Freezing one spin at a time: a lower bound for a 16-site piece of the square lattice in the Hubbard model

The sites, with one orbital each, lie on a square grid:

 1   2   3   4
 5   6   7   8   9
    10  11  12  13  14
                15  16

The 22 nearest-neighbour bonds are 1–2–3–4, 5–6–7–8–9, 10–11–12–13–14, 15–16, 1–5, 2–6, 3–7, 4–8, 6–10, 7–11, 8–12, 9–13, 13–15 and 14–16. The Hamiltonian is H = −t Σ hᵢⱼ + U Σ nᵢ↑nᵢ↓, where hᵢⱼ = Σσ (c†ᵢσ cⱼσ + h.c.) hops along a bond. Here t = 1 and U = 6, so energies are in units of t.

We bound E₀, the lowest energy of this finite lattice model with 14 electrons, from below using only 16×16 matrices.

Bounds are rounded outwards (lower ones down, upper ones up), unless marked “about”. Gaps and percentages come from the printed numbers.

The one-electron levels are ±3.057, ±2.410, ±1.820, ±1.474, ±1.048, ±0.437, ±0.271 and 0 (twice), so 14 free electrons close a shell below a gap of 0.271. Minimizing the one-body part and the interaction separately gives about −21.03. From above, the best determinant found, which breaks spin symmetry with |n↑ − n↓| up to 0.90, gives −8.673 and a matrix-product state of bond dimension 200 gives E₀ ≤ −10.726, a correlation energy of 2.053.

Every multiplet has a state with seven electrons of each spin. Write H = H↑ + H↓, where H↑ has the up spins' one-body terms and half of the interaction. The down electrons don't move in H↑ (a Falicov–Kimball model), so its minimum is found by freezing them on seven sites, raising those by 3, and filling the lowest seven levels. H↓ has the same minimum. There are 11,440 patterns, in 8,437 symmetry classes, and all were bounded in interval arithmetic in 0.5 s. These are the lowest eight and the highest two. A bond is cut if just one of its ends holds a frozen electron.

frozen on | equivalent patterns | bonds cut | moving electrons there | energy ≥
{4, 5, 9, 10, 12, 14, 15} | 1 | 15 | 0.63 | −6.6059
{2, 4, 5, 9, 10, 14, 15} | 1 | 15 | 0.64 | −6.5831
{4, 5, 7, 9, 10, 14, 15} | 1 | 16 | 0.66 | −6.5759
{1, 4, 5, 9, 10, 14, 15} | 1 | 12 | 0.56 | −6.5551
{2, 4, 9, 10, 12, 14, 15} | 1 | 16 | 0.65 | −6.5360
{4, 5, 7, 9, 12, 14, 15} | 1 | 17 | 0.67 | −6.5298
{2, 4, 7, 9, 10, 14, 15} | 1 | 17 | 0.69 | −6.5161
{5, 7, 9, 10, 12, 14, 15} | 1 | 17 | 0.67 | −6.5086
{1, 2, 3, 5, 6, 7, 13} | 1 | 8 | 1.10 | −4.9989
{2, 6, 7, 8, 10, 11, 12} | 1 | 7 | 0.84 | −4.9852

With {4, 5, 9, 10, 12, 14, 15} frozen, the filled levels are −2.670, −1.612, −1.147, −0.663, −0.387, −0.097 and −0.029, and the next is 0.875. Before rounding, the filled levels add up to the table's first energy, so E₀ ≥ 2×(−6.6059) = −13.2118. That closes 76% of the distance from −21.03 to the upper bound and leaves 121% of the correlation energy.

Nothing yet makes the frozen and the moving electrons share one density, as the two spins do at Sᶻ = 0 in any multiplet. Adding Σ wᵢ(nᵢ↑ − nᵢ↓) to H↑ and subtracting it from H↓ leaves H unchanged, and keeps the halves mirror images. A moving electron now pays wᵢ and a frozen one −wᵢ. The table gives mean densities per spin and site for the pattern above, each rounded on its own, and tuned values of w, with w₁ = 0.

equivalent sites | frozen | moving | trial state | w
1 | 0 | 0.73 | 0.46 | 0
2 | 0 | 0.44 | 0.44 | 0.05
3 | 0 | 0.73 | 0.43 | 0.08
4 | 1 | 0.08 | 0.44 | 0
5 | 1 | 0.08 | 0.46 | −0.01
6 | 0 | 0.78 | 0.42 | 0.1
7 | 0 | 0.42 | 0.42 | 0.06
8 | 0 | 0.77 | 0.39 | 0.12
9 | 1 | 0.09 | 0.43 | −0.01
10 | 1 | 0.08 | 0.45 | 0
11 | 0 | 0.80 | 0.40 | 0.09
12 | 1 | 0.11 | 0.40 | 0.05
13 | 0 | 0.81 | 0.42 | 0.12
14, 15 | 1 | 0.09 | 0.48 | −0.02
16 | 0 | 0.88 | 0.48 | 0.02

lowest patterns now | bonds cut | filled levels' sum ≥ | Σw over the pattern | energy ≥
{4, 6, 8, 9, 11, 13, 16} | 15 | −5.7653 | 0.44 | −6.2053
{1, 6, 7, 10, 12, 13, 16} | 15 | −5.8542 | 0.35 | −6.2042
{1, 4, 5, 8, 10, 11, 16} | 11 | −5.9833 | 0.22 | −6.2033
{5, 6, 9, 11, 12, 14, 15} | 14 | −6.0227 | 0.18 | −6.2027
{3, 4, 6, 9, 10, 13, 16} | 13 | −5.8916 | 0.31 | −6.2016
{3, 4, 6, 8, 11, 14, 16} | 14 | −5.8105 | 0.39 | −6.2005

So E₀ ≥ 2×(−6.2053) = −12.4106, and the gap shrinks by 32%, to 82% of the correlation energy. For other U and electron numbers N the same steps give:

U | N | a lowest pattern at w = 0 | bonds cut | E₀ ≥ | with tuned w | E₀ ≤ (determinant)
−4 | 14 | {1, 3, 6, 8, 11, 13, 16} | 22 | −40.519 | −39.864 | −37.286
0.5 | 14 | {2, 4, 5, 7, 10, 14, 15} | 17 | −19.865 | −19.573 | −19.432
2 | 14 | {4, 5, 7, 9, 10, 14, 15} | 16 | −17.159 | −16.615 | −14.996
4 | 14 | {4, 5, 7, 9, 10, 14, 15} | 16 | −14.752 | −14.032 | −10.993
8 | 14 | {1, 4, 5, 9, 10, 14, 15} | 12 | −12.190 | −11.348 | −7.353
16 | 14 | {1, 4, 5, 9, 10, 14, 15} | 12 | −10.420 | −9.633 | −5.857
6 | 8 | {1, 5, 9, 16} | 6 | −15.692 | −15.041 | −12.160
6 | 10 | {1, 5, 9, 10, 14} | 8 | −15.852 | −15.201 | −11.769
6 | 12 | {4, 9, 10, 14, 15, 16} | 8 | −15.033 | −14.223 | −10.454
6 | 16 | {1, 3, 6, 8, 11, 13, 14, 15} | 20 | −9.723 | −9.723 | −6.747
6 | 18 | {1, 2, 3, 6, 7, 8, 11, 13, 16} | 15 | −1.212 | −0.411 | 3.327
6 | 20 | {1, 2, 3, 5, 6, 7, 8, 11, 12, 13} | 8 | 8.967 | 9.777 | 13.546